Density-matrix conditions for a seven-site cluster with 12 bonds in the attractive Hubbard model

The seven sites have one orbital each, and the 12 bonds are 1–2–…–7, 1–3, 1–5, 2–5, 3–5, 3–6 and 3–7. The Hamiltonian is H = −t Σ hᵢⱼ + U Σ nᵢ↑nᵢ↓, where hᵢⱼ = Σσ (c†ᵢσ cⱼσ + h.c.) hops along a bond. Here t = 1 and U = −4, so energies are in units of t.

We bound E₀, the lowest energy of this finite lattice model with eight electrons and any spin, by minimizing ⟨H⟩ under conditions that every two-electron density matrix obeys. The dual solutions are verified in interval arithmetic.

Bounds are rounded outwards (lower ones down, upper ones up). Gaps, gains and their percentages come from the printed numbers.

The one-electron levels are −3.811, −1.084, −0.292, 0.502, 1, 1.543 and 2.142, so eight free electrons close a shell below a gap of 0.498. The best determinant found gives E₀ ≤ −20.386 and a Lanczos vector of spin 0 over 1225 determinants gives E₀ ≤ −21.076, a correlation energy of 0.690.

Averaged over spin rotations and the symmetry (1↔2), the one- and two-electron density matrices have 437 distinct entries, which fix ⟨H⟩ and are tied by ⟨Σnᵢ⟩ = 8 and ⟨c†c(Σnᵢ − 8)⟩ = 0. Condition D asks for ⟨A†A⟩ ≥ 0 for every combination A of products cc, which gives blocks of 28 singlet and 21 triplet pairs. Alone, it lets all 28 electron pairs take the ground state of two electrons with the one-body terms divided by 7. That energy is at least −4.0975 for a singlet and −0.6992 for a triplet, so E₀ ≥ 28×(−4.0975) = −114.7300. This puts 3.95 electrons in one orbital.

Q does the same for c†c†, and G for c†c less a constant, with 49 charge and 49 spin operators. T1 and T2 ask for ⟨A†A + AA†⟩ ≥ 0 with A made of ccc or of c†cc, in which three-electron terms cancel; T2 has 343 spin-½ and 147 spin-3/2 operators. Symmetry splits the blocks further.

conditions | largest block | seconds | E₀ ≥ | gap/correlation energy
DQ | 22 | 0.2 | −65.526 | 6442%
DG | 37 | 0.2 | −21.449 | 54%
DQG | 37 | 0.3 | −21.270 | 28%
DQG + T1 | 76 | 0.7 | −21.218 | 21%
DQG + T2 terms within a bond | 63 | 0.4 | −21.252 | 26%
DQG + T2 terms on any two sites | 99 | 0.6 | −21.189 | 16%
DQG + T1 + T2 | 234 | 5.1 | −21.105 | 4.2%

The optima found violate the missing conditions by these lowest eigenvalues, for A with a unit vector of coefficients over distinct products of spin orbitals.

optimum | Q (singlet, triplet) | G (charge, spin) | T1 (spin ½, 3/2) | T2 (spin ½, 3/2)
D | −2.0, −2.0 | −8.4, −12 | −2.3, −2.3 | −12, −12
DQ | imposed | −2.0, −2.0 | −0.50, −0.50 | −2.0, −2.0
DG | −0.097, −0.034 | imposed | −0.077, −0.041 | −0.12, −0.067
DQG | imposed | imposed | −0.033, −0.013 | −0.053, −0.035
DQG + T1 | imposed | imposed | imposed | −0.019, −0.014

A most violated T2 operator at the DQG optimum has 0.04%, 82.57% and 17.39% of its weight on one, two and three sites. Of the 0.165 that T1 and T2 gain together, T1 alone brings 32% and T2 within bonds 11%. Taking one block out of DQG lowers its unrounded bound by 43.817 for G's spin block, 0.080 for Q's singlets, 0.028 for G's charge block, 0.013 for D's singlets and 0.002 for Q's triplets, and by under 0.001 for D's triplets. Some of the uncertified optimal moments compare with the symmetry-averaged trial state's as follows.

moment | DQ | DQG | all five | trial state
⟨n₁⟩ | 1.128 | 0.924 | 0.858 | 0.826
⟨n₃⟩ | 1.176 | 0.576 | 0.534 | 0.515
⟨n₄⟩ | 1.134 | 1.727 | 1.756 | 1.773
⟨n₅⟩ | 1.152 | 0.711 | 0.682 | 0.660
⟨n₆⟩ | 1.137 | 1.518 | 1.594 | 1.640
⟨n₁↑n₁↓⟩ | 2.278 | 0.360 | 0.315 | 0.294
⟨n₃↑n₃↓⟩ | 2.181 | 0.172 | 0.135 | 0.122
⟨n₄↑n₄↓⟩ | 2.284 | 0.806 | 0.814 | 0.822
⟨n₅↑n₅↓⟩ | 2.226 | 0.241 | 0.210 | 0.195
⟨n₆↑n₆↓⟩ | 2.267 | 0.688 | 0.723 | 0.747
⟨h₁₂⟩ | 0.251 | 1.036 | 1.157 | 1.204
⟨h₁₃⟩ | 0.181 | 0.626 | 0.637 | 0.646
⟨h₁₅⟩ | 0.199 | 0.606 | 0.616 | 0.626
⟨h₃₄⟩ | 0.161 | 0.649 | 0.650 | 0.644
⟨h₃₅⟩ | 0.266 | 0.595 | 0.614 | 0.624
⟨S₁·S₂⟩ | −0.019 | −0.069 | −0.083 | −0.088
⟨S₁·S₃⟩ | −0.011 | −0.030 | −0.033 | −0.035
⟨S₁·S₅⟩ | −0.013 | −0.030 | −0.033 | −0.034
⟨S₃·S₄⟩ | −0.009 | −0.030 | −0.033 | −0.034
natural occupation 3 | 1.152 | 1.836 | 1.841 | 1.856
natural occupation 4 | 1.022 | 1.609 | 1.716 | 1.767
natural occupation 5 | 1.003 | 0.406 | 0.279 | 0.224
natural occupation 6 | 1.003 | 0.178 | 0.166 | 0.151

As U varies, the first three rungs give these lower bounds.

U | best determinant | trial spin | E₀ ≤ | DQ | DG | DQG | last gap/correlation energy
−4 | −20.386 | 0 | −21.076 | −65.526 | −21.449 | −21.270 | 28%
1 | −6.948 | 0 | −7.060 | −7.269 | −7.113 | −7.075 | 13%
2 | −4.576 | 0 | −5.016 | −5.646 | −5.327 | −5.146 | 30%
4 | −1.017 | 0 | −1.671 | −3.063 | −2.676 | −2.206 | 82%
8 | 3.820 | 0 | 3.320 | 1.389 | 1.165 | 2.488 | 166%
16 | 12.146 | 0 | 11.927 | 9.677 | 7.063 | 10.883 | 477%